Spin conditions in density-matrix bounds: MgP at 3.1 Å, (5e, 7o)

The bond is stretched from 2.56 to 3.1 Å. H is the Coulomb Hamiltonian of 5 electrons in the 7 natural orbitals of a CASSCF/cc-pVTZ solution, averaged equally over ⁴A₂ and ²A₂, with 11 inner orbitals (7 a₁, 2 b₁, 2 b₂) kept full. This finite model is defined by its integrals in double precision, and its lower bounds say nothing about the continuum.

Orbitals (C2v labels; main atomic weights; outer means beyond the valence shells):
1 (a₁): σ on P; P 3p 45%, P 3s 33%
2 (a₁): σ*; Mg 3s 59%, P 3p 21%
3 (b₁), 4 (b₂): P 3pπ
5 (a₁): partly outer σ
6 (b₁), 7 (b₂): outer P dπ

The determinant Φ with occupations |2111000⟩ and unpaired spins up lies at −540.3106 hartree. E is H's lowest quartet eigenvalue, in millihartree (mEh) from there, and −E will be called the correlation energy. How much does each way of imposing the spin tighten the lower bound, and can the bounds order the quartet and the doublet of this H?

Energy bounds are rounded outwards (lower ones down, upper ones up). The gaps and percentages that follow come from the printed numbers, and are rounded up where marked ≤.

⟨H⟩ is linear in the one- and two-electron density matrices (the moments), so its minimum under conditions that every state obeys is a lower bound, here certified in interval arithmetic. The minimizing moments are called the optimum. With annihilators a, occupations n = a†a and their total N, ⟨B†B⟩ ≥ 0 for any linear combination B of monomials aa (D), a†a† (Q) or a†a (G). For aaa (T1) or a†aa (T2), the three-electron terms cancel in ⟨B†B + BB†⟩ ≥ 0. T2′ is ⟨B†B + CC†⟩ ≥ 0, where C is of type a†aa and B adds single annihilators to it.

Full CI (64 ⁴A₂ functions) gives a state Ψ with the leading weights |2111000⟩ 0.964, |1111100⟩ 0.0065, |0111200⟩ 0.0056, |1101110⟩ 0.0030, |1110101⟩ 0.0030, |0121010⟩ 0.0023 and occupations 1.949, 1.002, 0.997, 0.997, 0.028, 0.013, 0.013. Ψ proves E ≤ −34.681 and is numerically exact, so a lower bound's gap to that is its own slack. The lowest doublet (²A₂, led by |2111000⟩ 0.962, |1111100⟩ 0.0090) is at most −23.984 and the lowest sextet (⁶A₂, led by |1111100⟩ 0.994, |1101110⟩ 0.0024) is at most 301.2.

With only ⟨X(N − 5)⟩ = 0, for X = 1 or a†a, every spin is admitted. ⟨X(S_z − 3/2)⟩ = 0 admits every S ≥ 3/2. ⟨S²⟩ = 15/4 on spin-averaged moments admits mixtures, such as 5/8 doublet and 3/8 sextet (5/8×3/4 + 3/8×35/4 = 15/4). Those trial states give 5/8×(−23.984) + 3/8×301.2 ≈ 98.0, which is above E, so this mixture does no harm. One can also fix ⟨S²⟩ together with any S_z of the quartet. In the top component, S_z = 3/2, which is Ψ's and has 4 ↑ and 1 ↓ electrons, ⟨S₋S₊⟩ = 15/4 − 3/2×5/2 = 0, so ⟨XS₊⟩ = 0 as well.

Lower bounds on E, with gaps over the correlation energy:
imposed | moments | DQG | DQG+T1 | DQG+T1+T2′ | seconds | ⟨S²⟩ at DQG
no spin | 209 | −45.85 (32%) | −42.07 (21%) | −35.195 (1.5%) | 0.2/0.3/1.2 | 3.50
S², averaged | 209 | −44.64 (29%) | −40.52 (17%) | −35.159 (1.4%) | 0.2/0.3/1.2 | 3.75
S_z = 3/2 alone | 503 | −35.329 (1.9%) | −34.876 (0.56%) | −34.683 (≤ 0.0058%) | 0.5/1.0/6.0 | 3.75
S², S_z = 1/2 | 503 | −42.65 (23%) | −39.03 (13%) | −35.022 (0.98%) | 0.5/1.1/5.6 | 3.75
S², S_z = 3/2, S₊ | 503 | −35.302 (1.8%) | −34.872 (0.55%) | −34.683 (≤ 0.0058%) | 0.5/1.1/6.1 | 3.75

The top component closes 94% of the averaged DQG gap. In a true quartet, the projection theorem gives that component's n↑, n↓ = n/2 ± 2/5 ⟨s·S⟩ for an orbital with occupation n and spin s. At the DQG optima (uncertified):
orbital | n↑, n↓ in Ψ | top component | averaged n | averaged ⟨s·S⟩ | implied n↑, n↓
1 | 0.981, 0.968 | 0.982, 0.965 | 1.920 | 0.039 | 0.976, 0.944
2 | 0.992, 0.010 | 0.991, 0.011 | 1.003 | 1.210 | 0.986, 0.018
3 | 0.993, 0.004 | 0.992, 0.004 | 1.003 | 1.250 | 1.002, 0.002
4 | 0.993, 0.004 | 0.992, 0.004 | 1.003 | 1.250 | 1.002, 0.002
5 | 0.018, 0.010 | 0.020, 0.010 | 0.038 | 0.005 | 0.021, 0.017
6 | 0.011, 0.002 | 0.011, 0.002 | 0.017 | −0.001 | 0.008, 0.009
7 | 0.011, 0.002 | 0.011, 0.002 | 0.017 | −0.001 | 0.008, 0.009
No quartet has n₃↑ = 1.002 or n₄↑ = 1.002.

Even in the top component, the DQG optimum violates T1, for example on orbitals 1 [σ on P], 2 [σ*], 3 [P 3pπ], 5 [partly outer σ] and 6 [outer P dπ]. Take B₁ = a₅↑a₃↑a₂↑ and B₂ = a₆↑a₂↑a₁↑ (braces are anticommutators).
rounded mean of | Ψ | DQG
{B₁†, B₁} = n₂↑n₃↑n₅↑ + (1−n₂↑)(1−n₃↑)(1−n₅↑) = 1 − n₂↑ − n₃↑ − n₅↑ + n₂↑n₃↑ + n₂↑n₅↑ + n₃↑n₅↑ | 0.00969 | 0.00923
{B₂†, B₂} = n₁↑n₂↑n₆↑ + (1−n₁↑)(1−n₂↑)(1−n₆↑) | 0.00393 | 0.00359
{B₁†, B₂} = −[n₂↑ + (1−n₂↑)]a†₃↑a†₅↑a₆↑a₁↑ = −a†₃↑a†₅↑a₆↑a₁↑ | −0.00572 | −0.00623
In the last column the cross term's size exceeds the Cauchy–Schwarz limit √(0.00923×0.00359) = 0.00576. For B = B₁ + 2B₂, ⟨B†B + BB†⟩ = 0.00923 + 4×0.00359 − 4×0.00623 = −0.00133, against 0.00253 in Ψ. Alone, this 2×2 block gives E ≥ −35.293, closing 1.4% of the gap.

There too, the DQG optimum violates T2, for example on orbitals 1 [σ on P], 3 [P 3pπ], 5 [partly outer σ] and 6 [outer P dπ]. Take B₁ = a†₁↓a₆↑a₅↑, B₂ = a†₃↓a₆↑a₃↑ and B₃ = a†₆↓a₆↑a₃↑.
rounded mean of | Ψ | DQG
{B₁†, B₁} = (1−n₁↓)n₅↑n₆↑ + n₁↓(1−n₅↑)(1−n₆↑) = n₁↓ − n₁↓n₅↑ − n₁↓n₆↑ + n₅↑n₆↑ | 0.96361 | 0.96227
{B₂†, B₂} = n₃↑(1−n₃↓)n₆↑ + (1−n₃↑)n₃↓(1−n₆↑) | 0.00317 | 0.00276
{B₃†, B₃} = n₃↑n₆↑(1−n₆↓) + (1−n₃↑)(1−n₆↑)n₆↓ | 0.00288 | 0.00238
{B₁†, B₂} = −[n₆↑ + (1−n₆↑)]a†₃↓a†₅↑a₃↑a₁↓ = −a†₃↓a†₅↑a₃↑a₁↓ | −0.02846 | −0.03128
{B₁†, B₃} = [n₆↑ + (1−n₆↑)]a†₅↑a†₆↓a₃↑a₁↓ = a†₅↑a†₆↓a₃↑a₁↓ | −0.00112 | −0.00143
{B₂†, B₃} = −[n₃↑n₆↑ − (1−n₃↑)(1−n₆↑)]a†₆↓a₃↓ = (1 − n₃↑ − n₆↑)a†₆↓a₃↓ | 0.00262 | 0.00257
For B = B₁ + 20B₂ − 18B₃, the last column gives ⟨B†B + BB†⟩ = 0.96227 + 400×0.00276 + 324×0.00238 − 40×0.03128 + 36×0.00143 − 720×0.00257 = −0.21273, against 0.18025 in Ψ. Alone, this 3×3 block gives E ≥ −35.270, closing 5.2% of the gap.

With averaged moments, the DQG optimum violates T1, for example on orbitals 1 [σ on P], 3 [P 3pπ] and 5 [partly outer σ]. Take B₁ = a₅↑a₃↑a₁↓ and B₂ = a₅↑a₃↓a₁↑.
rounded mean of | averaged Ψ | DQG
{B₁†, B₁} = n₁↓n₃↑n₅↑ + (1−n₁↓)(1−n₃↑)(1−n₅↑) = 1 − n₁↓ − n₃↑ − n₅↑ + n₁↓n₃↑ + n₁↓n₅↑ + n₃↑n₅↑ | 0.0095 | 0.0103
{B₂†, B₂} = n₁↑n₃↓n₅↑ + (1−n₁↑)(1−n₃↓)(1−n₅↑) | 0.0063 | 0.0057
{B₁†, B₂} = [n₅↑ + (1−n₅↑)]a†₁↓a†₃↑a₃↓a₁↑ = a†₁↓a†₃↑a₃↓a₁↑ | 0.0016 | 0.0106
In the last column the cross term's size exceeds the Cauchy–Schwarz limit √(0.0103×0.0057) = 0.0077. For B = B₁ − B₂, ⟨B†B + BB†⟩ = 0.0103 + 0.0057 − 2×0.0106 = −0.0052, against 0.0126 in the averaged Ψ.

The doublet is bounded with averaged moments and ⟨S²⟩ = 3/4. With the top component's bounds and the two trial energies, that encloses its height above the quartet.
conditions | doublet ≥ | at least | at most
DQG | −35.12 | −35.12 − (−34.681) = −0.439 | −23.984 − (−35.302) = 11.318
DQG+T1 | −32.41 | −32.41 − (−34.681) = 2.271 | −23.984 − (−34.872) = 10.888
DQG+T1+T2′ | −24.677 | −24.677 − (−34.681) = 10.004 | −23.984 − (−34.683) = 10.699
DQG+T1 proves that the quartet is the lower of the two in these orbitals, and the last rung pins the splitting to a width of 0.695, or 6.5% of the trial energies' difference.